Building a superpotential for a Klapisch-type model potential, one function at a time

In the continuum in three dimensions, H = −½∇² + V(r) in atomic units, with V(r) = −(1 + 4e^(−4r) + 2r e^(−2r))/r. Bound the lowest level E with ℓ = 0 and with ℓ = 1 by factorizing H. Errors are relative to the binding energy.

Bounds are rounded outwards (lower ones down, upper ones up). Errors come from the printed numbers, unless stated otherwise; those marked "under" are worst cases, rounded up.

For ℓ = 0 and any φ(r), let A = d/dr − 1/r + φ. On reduced radial functions H = ½A†A + L, where L = V + ½(φ′ + 2φ/r − φ²), so E ≥ inf L (Barta), as A†A ≥ 0. If the solution of Au = 0 has a finite norm and energy, it gives the upper bound ⟨L⟩. Maximizing inf L is a convex problem. Of 27 candidate terms, each step adds the one that does best and can be rounded and proved in interval arithmetic, with near ties going to the shorter formula. A few of the others, picked by rank, are compared with it, using unrounded and uncertified optima. The tables give each step's bounds, L at a few radii, and the time to round and prove the lower bound. Errors are measured from the middle of the node count's interval.

1. Alone, 1/(1 + r) leaves an error of 16%. Using e^(−r) instead would make it 1.6 times as large, and using 1/√r instead would make it 10 times as large. With φ = 5.3/(1 + r), L = −1/r + 5.3/(r(1 + r)) − 16.695/(1 + r)² − 2e^(−2r) − 4e^(−4r)/r ≥ −4.85, tightest at r ≈ 0.22. Here u = r (1 + r)^(−5.3).
2. Adding r/√(1 + r²) removes 94% of the error. That gain would be 91% as large with r/(1 + r²), 80% with r e^(−r) and under 1% with 1/r. With φ = 5.002/(1 + r) + 1.13r/√(1 + r²), L = −1/r + 1.695/√(1 + r²) + 5.002/(r(1 + r)) − 0.63845r²/(1 + r²) − 5.65226r/((1 + r)√(1 + r²)) − 15.011002/(1 + r)² − 0.565r²/(1 + r²)^(3/2) − 2e^(−2r) − 4e^(−4r)/r ≥ −4.231, tightest at r ≈ 0.38. Here u = r (1 + r)^(−5.002) exp(−1.13√(1 + r²)).
3. Adding r/(1 + r²) removes 86% of the error. That gain would be 96% as large with r e^(−r²), 32% with 1/(0.5 + r) and 1.4% with 1/r. With φ = 5.008/(1 + r) + 1.97r/√(1 + r²) − 0.85r/(1 + r²), φ′ = −5.008/(1 + r)² + 1.97/(1 + r²)^(3/2) + 0.85(1 + r)(r − 1)/(1 + r²)² and L ≥ −4.1983, tightest at r ≈ 0.14 and 0.62.
4. Adding a constant removes 78% of the error. That gain would be 99% as large with e^(−r). With φ = 4.78/(1 + r) + 1.92r/√(1 + r²) − 0.9672r/(1 + r²) + 0.22163, φ′ = −4.78/(1 + r)² + 1.92/(1 + r²)^(3/2) + 0.9672(1 + r)(r − 1)/(1 + r²)² and L ≥ −4.1943, tightest at r ≈ 0.091, 0.31 and 0.82.
5. Adding e^(−2r) removes 70% of the error. That gain would be 57% as large with r e^(−r). With φ = 2.5/(1 + r) + 1.22r/√(1 + r²) − 0.38r/(1 + r²) + 1.4244 + 1.0766e^(−2r), φ′ = −2.5/(1 + r)² + 1.22/(1 + r²)^(3/2) + 0.38(1 + r)(r − 1)/(1 + r²)² − 2.1532e^(−2r) and L ≥ −4.19351, tightest at r ≈ 0.097 and 0.38.

A validated node count gives −4.19317267 < E < −4.19317265.
step | lower | error | upper | error | L(0.04) | L(0.16) | L(0.33) | L(0.61) | L(1) | time
1 | −4.85 | 16% | −4.101 | 2.2% | −0.09 | −4.74 | −4.66 | −3.85 | −2.87 | 20 ms
2 | −4.231 | 0.90% | −4.1909 | 0.054% | −4.224 | −4.216 | −4.229 | −4.184 | −3.914 | 60 ms
3 | −4.1983 | 0.12% | −4.193145 | 0.00066% | −4.1223 | −4.1981 | −4.1951 | −4.1981 | −4.1771 | 0.1 s
4 | −4.1943 | 0.027% | −4.1931673 | 0.00013% | −4.1863 | −4.1936 | −4.1942 | −4.1932 | −4.1913 | 0.2 s
5 | −4.19351 | 0.0080% | −4.193172643 | under 7×10⁻⁷% | −4.18793 | −4.19313 | −4.19346 | −4.19316 | −4.19342 | 0.3 s

Refitting without one term multiplies the final unrounded error by 27 (1/(1 + r)), 39 (r/√(1 + r²)), 7.9 (r/(1 + r²)), 3.7 (a constant) and 3.3 (e^(−2r)). At step 5 the dual optimum (uncertified), the lowest-energy distribution that these terms can't rule out, puts probabilities 0.2506, 0.6623 and 0.0871 at r ≈ 0.105, 0.399 and 1.05. Its ⟨r⟩ ≈ 0.382 and ⟨V⟩ ≈ −12.8 compare with the true 0.382 and −12.8.

For ℓ = 1, L = V + ½(φ′ + 4φ/r − φ²).

1. Alone, 1/√r leaves an error of 21%. Using 1/(1 + r) instead would make it 2.0 times as large, and using 1/r instead would make it 4.6 times as large. With φ = 1/√r, L = 1.75/r^(3/2) − 1.5/r − 2e^(−2r) − 4e^(−4r)/r ≥ −0.171, tightest at r ≈ 2.4. Here u = r² exp(−2√r).
2. Adding r/√(100 + r²) removes 90% of the error. That gain would be 94% as large with r/(100 + r²). With φ = 0.901/√r + 0.376r/√(100 + r²), L = 1.57675/r^(3/2) − 1.4059005/r + 0.94/√(100 + r²) − 0.338776√r/√(100 + r²) − 0.070688r²/(100 + r²) − 0.188r²/(100 + r²)^(3/2) − 2e^(−2r) − 4e^(−4r)/r ≥ −0.1437, tightest at r ≈ 3.1 and 14. Here u = r² exp(−1.802√r − 0.376√(100 + r²)).
3. Adding r e^(−r) removes 72% of the error. That gain would be 75% as large with r e^(−0.25r²). With φ = 0.92/√r + 0.363r/√(100 + r²) − 0.082r e^(−r), φ′ = −0.46/r^(3/2) + 36.3/(100 + r²)^(3/2) + 0.082(r − 1)e^(−r) and L ≥ −0.1416, tightest at r ≈ 1.6, 3.8 and 12.

A validated node count gives −0.1407987 < E < −0.1407986.
step | lower | error | upper | error | L(0.8) | L(2.2) | L(3.9) | L(6.3) | L(10) | time
1 | −0.171 | 21% | −0.126 | 11% | −0.037 | −0.170 | −0.158 | −0.127 | −0.095 | 20 ms
2 | −0.1437 | 2.1% | −0.140754 | 0.032% | −0.0985 | −0.1421 | −0.1430 | −0.1405 | −0.1420 | 70 ms
3 | −0.1416 | 0.57% | −0.140788 | 0.0076% | −0.1230 | −0.14092 | −0.14159 | −0.14069 | −0.14124 | 0.1 s

At step 3 the dual optimum (uncertified), the lowest-energy distribution that these terms can't rule out, puts probabilities 0.224, 0.648 and 0.128 at r ≈ 1.58, 3.89 and 12.4. Its ⟨r⟩ ≈ 4.46 and ⟨V⟩ ≈ −0.339 compare with the true 4.26 and −0.334.

These factorizations alone put the excitation energy between 4.0515 and 4.0528.